A Delsarte–Yudin test of the tensor product of simplices with 4 and 7 vertices as a ground state of 1/(r² + 1)² on S¹⁷

N = 28 classical particles lie on the unit sphere in ℝ¹⁸, and r is the chord between two. The energy E sums 1/(r² + 1)² over all 378 pairs, and E₀ is its minimum. The candidate is the tensor products of unit vectors to the vertices of regular simplices of 4 and 7 points.

Bounds are rounded outwards (lower ones down, upper ones up). Unlike other decimals, differences from a bound (also as percentages) use its printed value.

Inner products multiply. Changing a factor contributes −1/3 and −1/6 respectively, in 3 and 6 ways.

With t = x·y = 1 − r²/2, a pair has f(t) = 1/(3 − 2t)². The zonal polynomials of S¹⁷ are P₁ = t, P₂ = (18t² − 1)/17, P₃ = (20t³ − 3t)/17, P₄ = (440t⁴ − 120t² + 3)/323, P₅ = (528t⁵ − 220t³ + 15t)/323, … Decimals are calculated from unrounded values, and then rounded.
t | partners n | f | P₂ | P₃ | P₄ | P₅
−1/3 | 3 | 9/121 | 1/17 | 7/459 | −397/26163 | 79/26163
−1/6 | 6 | 9/100 | −1/34 | 11/459 | 1/52326 | −251/52326
1/18 | 18 | 81/676 | −1/18 | −7/729 | 107/13122 | 97/39366
So E/N = ½ Σ n f = 1492749/1022450. The candidate's structure factors S_k = 1 + Σ n P_k are S₁ = 0, S₂ = 0, S₃ = 1400/1377, S₄ = 259336/235467, S₅ = 723800/706401, so it's a 2-design. Any configuration's S_k are sums of squares, and for h = Σ c_k P_k,
2E/N = 28c₀ − h(1) + Σ n (f − h) + Σ_(k≥1) c_k S_k.
A bound needs h ≤ f and c₁, c₂, … ≥ 0.

Interpolating f at its own −1/3, −1/3, −1/6, −1/6, 1/18, 1/18 gives Newton coefficients 9/121, 108/1331, 2511/33275, 10206/166375, 0.05530235, 0.04717124, and h = 0.1201776 + 0.1694212 P₁ + 0.165711 P₂ + 0.1281067 P₃ + 0.07330116 P₄ + 0.02885665 P₅. It proves E₀/N ≥ 1.3396, and misses the candidate by (c₃S₃ + c₄S₄ + c₅S₅)/2 ≈ 0.120.

In an ideal 2-design, the 27 partners would have Σt = −1, Σt² = 5/9. Radau quadrature puts them at −1 and the root of 117t + 2, that is at −1, −0.0171, with weights 0.55, 26.45. Let h touch f nearby. The divided differences of f at −1, 0, 0 are
order 0: 1/25, 1/9, 1/9
order 1: 16/225, 4/27
order 2: 52/675
Newton's products expand as
t + 1 = 1 + P₁
(t + 1)t = 1/18 + P₁ + (17/18) P₂
So h = 701/6075 + (4/27) P₁ + (442/6075) P₂. The slack f − h = (4/675)(t + 1)t²(27 − 13t)/(3/2 − t)² is nonnegative on [−1, 1). Hence E₀/N ≥ (28c₀ − h(1))/2 = (28 × 701/6075 − 227/675)/2, and
1.4473 ≤ E₀/N ≤ 1.4600.

These bounds differ by 0.0127, which is 7.7% of the 0.166 saved over random positions. Of the slack, 48.5% comes from t = −1/3, 34.2% from t = −1/6 and 17.3% from t = 1/18. The candidate is not a ground state: numerical descent reaches a verified E/N ≤ 1.4533, which is below the candidate's E/N by 0.00667, or 53% of the gap. So 1.4473 ≤ E₀/N ≤ 1.4533.

Lower degrees give 1.428 (degree 1, contacts at −0.037).